Spectral gap of a quantum graph with 14 vertices and 22 wires

The wires are AB, AC, BL, CD, DJ, EJ, FI, HI, HK, KL of length 1; EH, GL, IN, JK of length 2; AF, BE, CH, CK, DG, EF, GM, HJ of length 3. The Hamiltonian is −d²/dx², with ψ continuous and outgoing slopes that add up to zero at each vertex, so λ₁ = 0. Bound the gap λ₂. Does deleting a wire raise it or lower it?

Bounds are rounded outwards (lower ones down, upper ones up). Percentages and ratios come from the printed bounds.

Cutting GM or IN disconnects the graph, so rearrangement compares it only with an interval of the same length 42 (Nicaise): λ₂ ≥ π²/1764 ≥ 0.00559.

From above, take ψ linear on each wire, with A = −1, B = 0, C = −1, D = 0, E = −2, F = −3, G = 6, H = −2, I = −3, J = −1, K = −1, L = 1, M = 11, N = −4.

wire | ℓ | ∫ψ′² | ∫ψ | ∫ψ²
AB | 1 | 1 | −1/2 | 1/3
AC | 1 | 0 | −1 | 1
AF | 3 | 4/3 | −6 | 13
BE | 3 | 4/3 | −3 | 4
BL | 1 | 1 | 1/2 | 1/3
CD | 1 | 1 | −1/2 | 1/3
CH | 3 | 1/3 | −9/2 | 7
CK | 3 | 0 | −3 | 3
DG | 3 | 12 | 9 | 36
DJ | 1 | 1 | −1/2 | 1/3
EF | 3 | 1/3 | −15/2 | 19
EH | 2 | 0 | −4 | 8
EJ | 1 | 1 | −3/2 | 7/3
FI | 1 | 0 | −3 | 9
GL | 2 | 25/2 | 7 | 86/3
GM | 3 | 25/3 | 51/2 | 223
HI | 1 | 1 | −5/2 | 19/3
HJ | 3 | 1/3 | −9/2 | 7
HK | 1 | 1 | −3/2 | 7/3
IN | 2 | 1/2 | −7 | 74/3
JK | 2 | 0 | −2 | 2
KL | 1 | 4 | 0 | 1/3
all | 42 | 48 | −21/2 | 398

With its mean removed, λ₂ ≤ 48/(398 − (−21/2)²/42) = 384/3163 ≤ 0.1215.

On all such functions, ∫ψ′² − 0.117∫ψ² has the diagonal (2.138, 2.138, 2.355, 2.138, 1.816, 1.394, 0.8547, 2.777, 2.344, 2.560, 2.560, 2.344, 0.2163, 0.422) and the off-diagonals −1.0195 for ℓ = 1, −0.539 for ℓ = 2 and −0.3918 for ℓ = 3. Of its pivots 2.14, 1.65, 1.73, 1.54, 1.71, 1.13, 0.753, 2.41, 0.793, −0.397, 11.5, 2.68, 0.034, 0.060, one is negative, so these functions' gap exceeds 0.117. The rest of a general ψ vanishes at the vertices, adds its energy without a cross term, and costs at least π²/9. By Cauchy–Schwarz, 1/λ₂ ≤ 1/0.117 + 9/π², so λ₂ ≥ 0.1057. Dividing the wires into equal elements, the same two arguments give:

length | nodes | lower | upper | width/upper | time
1 | 34 | 0.1106 | 0.1120 | 1.3% | 3 ms
1/2 | 76 | 0.11085 | 0.11117 | 0.29% | 6 ms
1/4 | 160 | 0.110894 | 0.110973 | 0.071% | 20 ms
1/8 | 328 | 0.110905 | 0.110925 | 0.018% | 0.1 s

On a wire of length ℓ, a solution of energy k² is fixed by its end values, which allows an exact count. The number of levels below k² is Σ⌊kℓ/π⌋ plus the number of negative Gaussian pivots of the vertex matrix with diagonal Σ cot kℓ and off-diagonals −1/sin kℓ.

Here every kℓ is below π, so only the pivots count.

k | pivots, A to N | count
0.33302 | 6.43, 4.97, 5.19, 4.62, 5.13, 3.37, 2.25, 7.21, 2.37, −1.33, 32.2, 7.99, 0.081, 0.00070 | 1
0.33303 | 6.43, 4.97, 5.19, 4.62, 5.13, 3.37, 2.25, 7.21, 2.37, −1.33, 32.1, 7.99, 0.081, −3.3×10⁻⁵ | 2

The count alone gives 0.1109023 ≤ λ₂ ≤ 0.1109090, and its lower bound is 20 times the first one. The elements' best lower bound is sharper, so in all 0.110905 ≤ λ₂ ≤ 0.1109090.

Deleting a wire removes both a connection and some length. The same count is repeated for each wire that lies on a loop.

deleted | trial ψ at its vertices | new λ₂ ≥ | new λ₂ ≤ | change of midpoint
DG | 0, 6 | 0.082554 | 0.082555 | −26%
GL | 6, 1 | 0.062798 | 0.062799 | −43%
AF | −1, −3 | 0.10909 | 0.10910 | −1.6%
BE | 0, −2 | 0.10923 | 0.10924 | −1.5%
KL | −1, 1 | 0.092316 | 0.092317 | −17%
AB | −1, 0 | 0.10670 | 0.10671 | −3.8%
BL | 0, 1 | 0.097165 | 0.097166 | −12%
CD | −1, 0 | 0.10244 | 0.10245 | −7.6%
CH | −1, −2 | 0.11059 | 0.11060 | −0.28%
DJ | 0, −1 | 0.097836 | 0.097837 | −12%
EF | −2, −3 | 0.11369 | 0.11370 | +2.5%
EJ | −2, −1 | 0.10637 | 0.10638 | −4.1%
HI | −2, −3 | 0.091015 | 0.091017 | −18%
HJ | −2, −1 | 0.11157 | 0.11158 | +0.60%
HK | −2, −1 | 0.10181 | 0.10182 | −8.2%
AC | −1, −1 | 0.11005 | 0.11006 | −0.77%
CK | −1, −1 | 0.11117 | 0.11118 | +0.24%
EH | −2, −2 | 0.11240 | 0.11241 | +1.4%
FI | −3, −3 | 0.11274 | 0.11275 | +1.7%
JK | −1, −1 | 0.11097 | 0.11098 | +0.06%

Among these, the largest rise is 2.5%, for EF, and the largest fall is 43%, for GL.